Bounds on the magnetization curve of the spin-1 Heisenberg antiferromagnet on the triangle-decorated simple cubic lattice, J = (1, 1)

Spins 1 sit on the infinite simple cubic lattice with an extra site joined to both ends of every bond. Its 3D cell has four sites (A, B1 to B3), and A(1,0,0) is A shifted by (1,0,0) cells. Each cell's nine bonds form two symmetry classes:
class 1, J₁ = 1: A–A(1,0,0), A–A(0,1,0), A–A(0,0,1) (original bonds, making a connected net)
class 2, J₂ = 1: A–B1, A–B1(0,1,0), A–B2, A–B2(0,0,1), A–B3, A–B3(−1,0,0) (making a connected net)
H = Σ J Sᵢ·Sⱼ − h Σ Sᶻᵢ counts each bond once, with ħ = 1. Bound the ground-state energy per site e at every h ≥ 0, and the field h* at which all spins become polarized.

Decimal bounds and ranges are rounded outwards (lower ends down, upper ends up). Gaps come from the rounded bounds.

Let c₁, c₂ be the mean of ⟨S·S⟩ over each class, and m that of ⟨Sᶻ⟩, which by site letter is m = (1/4)m(A) + (3/4)m(B). Then e = (3/4)c₁ + (3/2)c₂ − hm. A piece with total spin T has Tᶻ ≤ T, so any rising line under its levels, plotted against T, is an operator inequality in Tᶻ. Averaged over the piece's symmetry copies, it holds for these means in any state. S₁, S₂, … are a piece's spins as listed, and a sum of spins shares its letter with its quantum number.

The bond A–A(1,0,0) has levels −2, −1, 1 at T = 0, 1, 2, so c₁ ≥ max[−2, 2m(A) − 2, 4m(A) − 3].
The bond A–B1 likewise gives c₂ ≥ max[−2, m(A) + m(B) − 2, 2m(A) + 2m(B) − 3].
(a) On the triangle {A, B1, A(0,−1,0)}, T = S₁+S₂+S₃ gives S₁·S₂ + S₁·S₃ + S₂·S₃ = (1/2)T(T+1) − 3. Its lowest level for each T is −3, −2, 0, 3 at T = 0, 1, 2, 3, and Tᶻ averages to 2m(A) + m(B). So
  c₁ + 2c₂ ≥ max[−3, 2m(A) + m(B) − 3, 4m(A) + 2m(B) − 4, 6m(A) + 3m(B) − 6].
(b) On the bow tie {A, B1, A(0,−1,0), B2, A(0,0,−1)}, K = S₂+S₃, L = S₄+S₅, M = K+L and T = S₁+M give S₁·M + S₄·S₅ + S₂·S₃ = (1/2)T(T+1) − (1/2)M(M+1) + (1/2)L(L+1) + (1/2)K(K+1) − 5. Its lowest level for each T is −5, −5, −4, −3, 1, 6 at T = 0, 1, 2, 3, 4, 5, and Tᶻ averages to 3m(A) + 2m(B). So
  2c₁ + 4c₂ ≥ max[−5, 3m(A) + 2m(B) − 6, 12m(A) + 8m(B) − 15, 15m(A) + 10m(B) − 19].

Minimizing e under these, with c₁ ≤ 1, c₂ ≤ 1, |m(A)| ≤ 1 and |m(B)| ≤ 1, gives a broken line:
h | optimal c₁, c₂ | optimal m(A), m(B) | e ≥
0 to 9/2 | 1/6, −4/3 | −1/3, 1 | −15/8 − (2/3)h
9/2 to 12 | 0, −1 | 0, 1 | −3/2 − (3/4)h
12 to 18 | 0, 0 | 1/2, 1 | −(7/8)h
above 18 | 1, 1 | 1, 1 | 9/4 − h
As e is concave in h, and its slope is at least −1, only the corners need proof, each by a positive combination of the inequalities:
  h = 0: e = (3/4)(c₁ + 2c₂) ≥ −15/8
  h = 9/2: e = (21/8)(−m(B)) + (3/8)(2c₁ + 4c₂ − 3m(A) − 2m(B)) ≥ −21/8 − 9/4 = −39/8
  h = 12: e = (15/2)(−m(B)) + (3/4)(c₁ + 2c₂ − 4m(A) − 2m(B)) ≥ −15/2 − 3 = −21/2
  h = 18: e = (45/4)(−m(B)) + (3/4)(c₁ + 2c₂ − 6m(A) − 3m(B)) ≥ −45/4 − 9/2 = −63/4

Trial states give upper bounds. In the cone state the spins have azimuth 0° at A, 120° at B1, 120° at B2, 120° at B3, advancing by 240°, 120° and 120° per cell along the axes, and one polar angle θ. So e ≤ −(9/8) sin²θ + (9/4) cos²θ − h cos θ, which is least at cos θ = (4/27)h, up to 1.
State 1 has A down and the rest up: c₁ = 1, c₂ = −1 and m = 1/2, so e ≤ −3/4 − (1/2)h.
State 2 has all spins up: c₁ = 1, c₂ = 1 and m = 1, so e ≤ 9/4 − h.

The pieces are added one at a time below. Gaps are relative to 1.125, the size of the trial energy at h = 0. The last column is what the inequalities allow once e is at most the trial energy, before that is rounded.
h | e ≥ from bonds | with (a) | with (b) | e ≤ | gap | m over its saturated value
0 | −4.500 | −2.250 | −1.875 | −1.125 (cone) | 67% | ≤ 0.79
5 | −7.000 | −5.375 | −5.250 | −3.250 (state 1) | 178% | 0.27 to 0.97
10 | −10.500 | −9.000 | −9.000 | −7.750 (state 2) | 111% | 0.58 to 1.00
15 | −14.250 | −13.125 | −13.125 | −12.750 (state 2) | 33% | 0.75 to 1.00

Above h = 18 the lower bound equals the polarized state's energy, so h* ≤ 18. The cone is lower than that state up to h = 27/4. Small tilts εu, with u = 1, 0, 0, 0 on A, B1, B2, B3 and reversed with each step along the first, second or third axis, do better. As Σ(uᵢ − uⱼ)² is 12 and 6 by class, they change a cell's energy by ε²/2 times hΣSᵢuᵢ² − ΣJSᵢSⱼ(uᵢ − uⱼ)² = h − 18, which is negative for h < 18. So h* = 18 exactly.